Ground-state energy of a 6:1 mixture of point ions with Z = 1 and 26 in 3 dimensions

Classical point ions of the species P and Q, with charges Z = 1 and 26, fill space in the proportions 6:1. The pair energy is Z_i Z_j/r. A rigid background of charge density −1 neutralizes them, so a formula unit takes the volume 32. Bound E₀, the infimum of the energy per formula unit P₆Q over all periodic arrangements, with any cell.

Bounds are rounded outwards (lower ones down, upper ones up). Gaps and other differences come from the printed bounds.

Spread each charge over a ball of radius a. That can only lower the repulsions, and the smeared system's field energy is nonnegative. Undoing the self-energy and the change in the background's attraction leaves −3Z²/(5a) − 2πZa²/5 per particle (Onsager, Lieb and Narnhofer). With one radius for all, the best volume is ΣZ²/ΣZ = 682/32, so a = 1.720 and E₀ ≥ −356.9 (bounds use the unrounded a). It's better to let each cover just the background that it neutralizes, which gives −0.9Z²/a:
species | a | bound per particle | number
P | 0.62035 | −1.4508 | 6
Q | 1.8378 | −331.0506 | 1
The sum is E₀ ≥ −339.756.

Neutral crystals can coexist as thick slabs, and their energies add. The table gives Ewald energies per particle. It has the pure crystals and the best compounds tried (overall or for this composition), whose free parameters are tuned within a range.
formula | structure type | if unmixed | change | value, at most
P | bcc | – | – | −1.44423
Q | bcc | – | – | −329.55317
PQ | rock salt | −165.49870 | −0.42 | −165.92203
PQ | NiAs (c/a = 1.63) | −165.49870 | −0.42 | −165.92161
P₃Q | BiF₃ | −83.47147 | −0.048 | −83.51898
P₃Q | Cr₃Si | −83.47147 | −0.027 | −83.49874
P₆Q | CaB₆ | −48.31694 | 0.025 | −48.29179
The lowest combination with the right composition is 5 P + PQ, with E ≤ −339.065. Here PQ is Fm-3m with a = 4.762, P at (0, 0, 0), Q at (1/2, 1/2, 1/2). This state is 0.691 above the better smearing bound. Overlaps account (from unrounded values) for 1.5% (P–P), under 0.1% (P–Q) and 24.2% (Q–Q), and field energy for the rest.

More generally, replace each pair energy by a smooth h_ij(r) that is no larger. If the matrix of Fourier transforms ĥ_ij(k) is positive semidefinite, the sum of h over all pairs and self-pairs is a sum of squares over k, so keeping k = 0 alone gives E₀ ≥ [Σ n_i n_j ∫(h_ij − v_ij)/32 − Σ n_i h_ii(0)]/2, where n = 6, 1 and v_ij is the true pair energy. A semidefinite program takes h_ij as a Gaussian-smoothed pair energy plus a polynomial in r² times a Gaussian, and interval arithmetic verifies it. Its dual is the relaxed optimum, a set of neighbour shells (uncertified, and counted only above 0.02 neighbours) that no crystal need have. The uniform balls aren't among these functions, which is why a low degree can do worse. The table has the nearest shell of each kind of pair. Gaps are relative to the size of the upper bound.
method | P around P | Q around P | Q around Q | lower bound | gap | seconds (per Gaussian width)
one radius | – | – | – | −356.9 | 5.3% | –
own radii | – | – | – | −339.756 | 0.20% | –
degree 3 | 20.2 at 1.25 | – | – | −342.57 | 1.0% | 0.2
degree 7 | 3.1 at 1.10 | 4.61 at 2.33 | 10.6 at 3.50 | −339.730 | 0.20% | 0.3
degree 15 | 3.29 at 1.12 | 4.21 at 2.30 | 10.2 at 3.49 | −339.587 | 0.15% | 0.5
degree 25 | 3.53 at 1.13 | 4.12 at 2.30 | 10.2 at 3.49 | −339.579 | 0.15% | 1.3
So −339.579 ≤ E₀ ≤ −339.065. For comparison, P has 8 P around P at 1.09; PQ has 12 P around P at 3.37, 6 Q around P at 2.38 and 12 Q around Q at 3.37.

Do the species mix? For one species with Z = 1 at density 1, the same method proves an energy ε of at least −1.448107 per particle. By scaling, a fully separated state, whatever its crystals, has E ≥ Σ n Z^(5/3) ε ≥ −339.127, and the pure crystals above give E ≤ −338.218. No trial state here is below −339.127, so the bounds only show that mixing saves at most 1.361 per formula unit.